The one-dimensional soft-Coulomb model of [Li–H–Li]³⁺

Four electrons on a continuous line repel by w(r) = 1/√(r² + 0.25), in atomic units. Fixed nuclei of charges 3, 1 and 3 at x = −2.5, 0 and 2.5 attract each with v(x) = −3/√((x + 2.5)² + 0.25) − 1/√(x² + 0.25) − 3/√((x − 2.5)² + 0.25). E is the lowest singlet, and E′ the lowest triplet. Nuclear repulsion is not included.

Bounds, including those on v and orbital energies, are rounded outwards (lower ones down, upper ones up). Gaps come from the printed numbers.

Cutting the line at ±8 with Neumann conditions can only lower E, and v ≥ −0.954 outside. With one, two, three or four electrons out there, their repulsion dropped and the rest bounded as below, the energy is at least −14.083 − 0.954 = −15.037, −10.387 − 2 × 0.954 = −12.295, −5.299 − 3 × 0.954 = −8.161 or −4 × 0.954 = −3.816. So a lower bound for |x| < 8 holds on the whole line, up to −15.037.

At the nuclei, v(0) = −3/√6.5 − 2 − 3/√6.5 = −4.353 and v(2.5) = −3/√25.25 − 1/√6.5 − 6 = −6.989. Inside the cuts, orbitals 1 to 7 have energies of at least −5.299, −5.296, −3.712, −3.184, −2.778, −2.133, −1.705. Dropping w gives E ≥ −2 × 5.299 − 2 × 5.296 = −21.190.

A preliminary trial state gives E ≤ −17.52. Bazley's inequality w ≥ P[P(w + c)⁻¹P]⁻¹P − c holds for any projection P and shift c > 0. If P keeps the orbital products with energy under the cutoff −17.52 + 6c, all others stay at or above −17.52, and a finite matrix gives the bound. Projected singly, the pairs in the orbitals (1,1,2,2), even or odd under exchange, would trade means for harmonic means:
pair | number | ⟨w⟩ | 1/⟨1/(w + 0.2)⟩ − 0.2
(1,1) even | 1 | 0.828 | 0.440
(1,2) odd | 3 | 0.829 − 0.621 ≈ 0.208 | 0.206
(1,2) even | 1 | 0.829 + 0.621 ≈ 1.450 | 1.313
(2,2) even | 1 | 0.831 | 0.440
First order is about −21.190 + 0.828 + 3 × 0.208 + 1.450 + 0.831 ≈ −17.457. The cutoff −16.32 keeps 41 singlets and gives −17.635. The best trial state's main configurations in the first eight orbitals have these uncertified weights.
orbitals | energy | in that matrix's lowest state | in the best trial state
(1,1,2,2) | −2 × 5.299 − 2 × 5.296 = −21.190 | 0.9835 | 0.9723
(1,1,2,6) | −2 × 5.299 − 5.296 − 2.133 = −18.027 | 0.0052 | 0.0073
(1,2,2,3) | −5.299 − 2 × 5.296 − 3.712 = −19.603 | 0.0034 | 0.0053
(1,2,2,5) | −5.299 − 2 × 5.296 − 2.778 = −18.669 | 0.0031 | 0.0035
(1,2,2,7) | −5.299 − 2 × 5.296 − 1.705 = −17.596 | 0.0015 | 0.0024
(1,2,4,5) | −5.299 − 5.296 − 3.184 − 2.778 = −16.557 | 0.0007 | 0.0015
(1,2,3,4) | −5.299 − 5.296 − 3.712 − 3.184 = −17.491 | 0.0008 | 0.0012
all others | – | 0.0018 | 0.0065

Rayleigh–Ritz with walls at ±8 gives upper bounds, and gaps are relative to w's effect, 3.66.
c | cutoff | Neumann states | lower | upper | gap | time
0.2 | −16.32 | 41 | −17.64 | −17.51 | 3.6% | 40 ms
0.5 | −14.52 | 125 | −17.587 | −17.528 | 1.6% | 60 ms
1 | −11.52 | 581 | −17.557 | −17.534 | 0.63% | 0.22 s
So −17.557 ≤ E ≤ −17.534. Removing electrons in turn (the least spin is lowest, by Lieb–Mattis) leaves [Li–H–Li]⁴⁺ in [−14.0780, −14.0737], costing 3.4560 to 3.4833, then [Li–H–Li]⁵⁺ in [−10.38604, −10.38603], costing 3.68766 to 3.69197, then [Li–H–Li]⁶⁺ in [−5.29813, −5.29812], costing 5.08790 to 5.08792.

The same method encloses the other state.
state | bound without w (inside the cuts) | main orbitals and weight | lower | upper | minus E
lowest triplet | −19.606 | (1,1,2,3), 93% | −16.448 | −16.433 | [1.086, 1.124]

Moving the three nuclei gives:
spacings | nuclear repulsion | that plus E | E′ − E
1.5, 1.5 | 6w(1.5) + 9w(3) = 6.7539 | [−13.144, −13.125] | [1.204, 1.250]
2, 2 | 6w(2) + 9w(4) = 5.1431 | [−13.297, −13.276] | [1.076, 1.123]
2.5, 2.5 | 6w(2.5) + 9w(5) = 4.1445 | [−13.413, −13.389] | [1.086, 1.124]
3, 3 | 6w(3) + 9w(6) = 3.4676 | [−13.535, −13.494] | [1.134, 1.201]
4, 4 | 6w(4) + 9w(8) = 2.6112 | [−13.702, −13.659] | [1.247, 1.332]
The total falls at each step outwards.